Anticommutation bounds for the XY model on a trivalent cage of 6 quadrilaterals and 3 hexagons

With Pauli matrices X, Y, Z on 14 sites, H is the sum of
4XᵢXⱼ + YᵢYⱼ on i–j = 1–2, 1–8, 1–10, 2–3, 2–7, 3–4, 3–12, 4–5, 4–13, 5–6, 5–14, 6–7, 6–9, 7–8, 8–9, 9–10, 10–11, 11–12, 11–14, 12–13, 13–14
Bound its lowest eigenvalue E₀.

Bounds, including those on the stars' eigenvalues, are rounded outwards (lower ones down, upper ones up). Percentages come from the printed bounds.

The 42 terms alone give E₀ ≥ −21×4 − 21×1 = −105. If strings P anticommute in pairs, (Σ cP)² = Σ c². Split H into such groups, and add up their minima:
  4X₁X₂ + Y₂Y₃ ≥ −√17
  Y₁Y₂ + 4X₂X₇ ≥ −√17
  4X₁X₈ + Y₇Y₈ ≥ −√17
  Y₁Y₈ + 4X₁X₁₀ ≥ −√17
  Y₁Y₁₀ + 4X₁₀X₁₁ ≥ −√17
  4X₂X₃ + Y₂Y₇ ≥ −√17
  4X₃X₄ + Y₄Y₅ ≥ −√17
  Y₃Y₄ + 4X₄X₁₃ ≥ −√17
  4X₃X₁₂ + Y₁₁Y₁₂ ≥ −√17
  Y₃Y₁₂ + 4X₁₁X₁₂ ≥ −√17
  4X₄X₅ + Y₄Y₁₃ ≥ −√17
  4X₅X₆ + Y₅Y₁₄ ≥ −√17
  Y₅Y₆ + 4X₆X₇ ≥ −√17
  4X₅X₁₄ + Y₁₁Y₁₄ ≥ −√17
  Y₆Y₇ + 4X₇X₈ ≥ −√17
  4X₆X₉ + Y₈Y₉ ≥ −√17
  Y₆Y₉ + 4X₉X₁₀ ≥ −√17
  4X₈X₉ + Y₉Y₁₀ ≥ −√17
  Y₁₀Y₁₁ + 4X₁₁X₁₄ ≥ −√17
  4X₁₂X₁₃ + Y₁₃Y₁₄ ≥ −√17
  Y₁₂Y₁₃ + 4X₁₃X₁₄ ≥ −√17
So E₀ ≥ −21×√17 ≥ −86.586.

Or split H into stars, each with half of each of one site's bonds. Their lowest eigenvalues are at least −6.106 for {1…14}, so E₀ ≥ −85.484.

From above, take a stabilizer state with X₁X₂ = X₁X₈ = X₁X₁₀ = X₂X₃ = X₂X₇ = X₃X₄ = X₃X₁₂ = X₄X₅ = X₄X₁₃ = X₅X₆ = X₅X₁₄ = X₆X₉ = X₁₀X₁₁ = −1. Then X₆X₇ = X₂X₃·X₂X₇·X₃X₄·X₄X₅·X₅X₆ = −1, X₇X₈ = X₁X₂·X₁X₈·X₂X₇ = −1, X₈X₉ = X₁X₂·X₁X₈·X₂X₃·X₃X₄·X₄X₅·X₅X₆·X₆X₉ = −1, X₉X₁₀ = X₁X₂·X₁X₁₀·X₂X₃·X₃X₄·X₄X₅·X₅X₆·X₆X₉ = −1, X₁₁X₁₂ = X₁X₂·X₁X₁₀·X₂X₃·X₃X₁₂·X₁₀X₁₁ = −1, X₁₁X₁₄ = X₁X₂·X₁X₁₀·X₂X₃·X₃X₄·X₄X₅·X₅X₁₄·X₁₀X₁₁ = −1, X₁₂X₁₃ = X₃X₄·X₃X₁₂·X₄X₁₃ = −1 and X₁₃X₁₄ = X₄X₅·X₄X₁₃·X₅X₁₄ = −1. The other 21 terms average 0, as each anticommutes with one of these (Y₁Y₂ with X₁X₈, Y₁Y₈ with X₁X₂, Y₁Y₁₀ with X₁X₂, Y₂Y₃ with X₁X₂, Y₂Y₇ with X₁X₂, Y₃Y₄ with X₂X₃, Y₃Y₁₂ with X₂X₃, Y₄Y₅ with X₃X₄, …). So E₀ ≤ −21×4 = −84.

A Lanczos vector on 16,384 states certifies E₀ ≤ −84.66200. Relative to that upper bound, the groups are 2.3% off, the stars 0.97% and the stabilizer state 0.78%. A moment bound minimizes ⟨H⟩ requiring only ⟨O†O⟩ ≥ 0, for O in the span of 1 and:
  the 42 single Paulis (45 moments after symmetry): no gain over −105
  the 42 terms, knowing only which anticommute (Lovász): E₀ ≥ −86.586, 2.3% off
  the terms, with their true products (85 moments): E₀ ≥ −86.586, 2.3% off
  + all strings on a site or bond (387 moments, 0.7 s): E₀ ≥ −84.846, 0.22% off
  + products of touching terms (928 moments, 4 s): E₀ ≥ −84.6657, 0.0044% off

Uncertified means of each type of term:
term | Lovász | last relaxation | a ground state
XX | −0.970 | −0.992 | −0.992
YY | −0.243 | −0.064 | −0.064